Lowest energy at 2 flux quanta per cell in a hexagonal lattice with plane group p3m1

A spinless charge in the infinite plane has H = (−i∇ − A)² + V, with

V = 0.2 C₁ − 0.1 C₂
C₁ = sin x − sin y − sin(x − y)
C₂ = cos(2x − y) + cos(x − 2y) + cos(x + y)

The coordinates are the phases bᵢ·r of the cell's reciprocal basis, so ∇² = ∂x² + ∂x∂y + ∂y², with energies in units of ħ²b₁²/2m. Reciprocal vectors G = (h, j) have integer entries, and |G|² = h² + hj + j². Lengths are in units of 1/b₁. The field B = curl A is uniform, and B times the cell's area is 2π × 2. Bound the bottom E₀ of the spectrum.

Bounds are rounded outwards (lower ones down, upper ones up) unless marked ≈, and the factors exp(−X/2) and √(1 − exp(−X)) below are rounded up. Percentages come from the printed numbers.

The cell's area is 4π²/√0.75, so B ≈ 0.2756644, and without V the Landau levels are (2n + 1)B. Term by term V ≥ −(0.2×3 + 0.1×3) = −0.9, and subdividing the cell proves V ≥ v = −0.82. Hence E₀ ≥ B + v ≥ −0.545. By the diamagnetic inequality, E₀ is also at least its value with no field, which plane waves put above −0.076. To mix the two, let K = (−i∇ − A)² ≥ B and write H = 0.4K + (0.6K + V). The bracket is at least the bottom of −0.6∇² + V, which plane waves put above −0.135. So E₀ ≥ 0.4B − 0.135 ≥ −0.025, better than either.

Let P project on the lowest Landau level. It turns a wave exp(iG·r) into exp(−X/2) times a unitary, with X = |G|²/2B. These are the waves of V and V²:

wave | G² | sum of coefficients' sizes ≤ | X | exp(−X/2) ≤
C₁ | 1 | 3 | 1.814 | 0.404
C₂ | 3 | 3 | 5.44 | 0.066
C₃ = cos x + cos y + cos(x − y) | 1 | 3 | 1.814 | 0.404
C₄ = cos 2x + cos 2y + cos(2x − 2y) | 4 | 3 | 7.26 | 0.027
C₅ = sin 2x − sin 2y − sin(2x − 2y) | 4 | 3 | 7.26 | 0.027
C₆ = sin(3x − 2y) − sin(3x − y) + sin(2x − 3y) − sin(2x + y) − sin(x − 3y) + sin(x + 2y) | 7 | 6 | 12.7 | 0.002
C₇ = cos 3x + cos 3y + cos(3x − 3y) | 9 | 3 | 16.3 | 0.001
C₈ = cos(4x − 2y) + cos(2x − 4y) + cos(2x + 2y) | 12 | 3 | 21.8 | 0.001

So ‖PVP‖ ≤ 0.6×0.404 + 0.3×0.066 = 0.2622. Each wave leaks out of the level with amplitude √(1 − exp(−X)), so the squared coupling to higher levels is at most (0.6×0.915 + 0.3×0.998)² ≤ 0.720. It's also at most ‖PV²P‖, and
V² = 0.075 − 0.04 C₁ + 0.05 C₂ − 0.04 C₃ − 0.02 C₄ + 0.04 C₅ + 0.02 C₆ + 0.01 C₇ + 0.005 C₈
makes that at most 0.075 + 0.12×0.404 + 0.15×0.066 + 0.12×0.404 + 0.06×0.027 + 0.12×0.027 + 0.12×0.002 + 0.03×0.001 + 0.015×0.001 ≤ 0.188. The two blocks of H are at least B − 0.2622 ≥ 0.0134 and 3B + v ≥ 0.0069. The 2×2 matrix with that diagonal and squared coupling 0.188 gives E₀ ≥ −0.424, which is no improvement. From above, the level's Gaussian state damps each wave by exp(−X). Centred at (4/3, 2/3)π, where C₁ ≈ −2.60 and C₂ ≈ 3.00, it gives E₀ ≤ 0.190.

The unitaries for (1, 0) and (0, 1) commute up to exp(±2πi × 1/2), so they reduce to 2×2 clock and shift matrices, times phases exp(iθ₁) and exp(iθ₂). Now let P keep N levels. At each θ, Ritz's method gives an upper bound. Any E < (2N + 1)B + v is a lower one if no eigenvalue falls below it on subtracting [PV²P − (PVP)²]/[(2N + 1)B + v − E] (Schur). The best state's energy is stationary in θ, so a grid of half-spacing δ misses it by at most ½Σ|V(G)|(|h| + |j|)²δ² ≈ 1.70δ², an allowance that the lower bounds include.

N | (2N + 1)B + v | E₀ ≥ | E₀ ≤ | width/(B − E₀) | allowance for θ | time
1 | 0.01 | −0.240 | 0.144 | 194% | 0.0014 | 0.9 s
2 | 0.56 | −0.020 | 0.112 | 67% | 0.0014 | 1.5 s
4 | 1.66 | 0.065 | 0.093 | 14% | 0.00016 | 2.1 s
8 | 3.87 | 0.0777 | 0.0793 | 0.81% | 1.8×10⁻⁵ | 2.5 s
32 | 17.10 | 0.078180 | 0.078199 | 0.0096% | 1.8×10⁻⁵ | 13 s

So 0.078180 ≤ E₀ ≤ 0.078199, and the lattice lowers the energy by between 0.197465 and 0.197485. The lowest level's upper bound alone finds 67% of the proved 0.197465. At other fields:

flux quanta | B | E₀ | B − E₀
0 | 0 | [−0.076, −0.075] | [0.075, 0.076]
1 | 0.1378 | [−0.010, −0.008] | [0.145, 0.148]
2 | 0.2756644 | [0.078180, 0.078199] | [0.197465, 0.197485]
4 | 0.5513 | [0.252, 0.253] | [0.298, 0.300]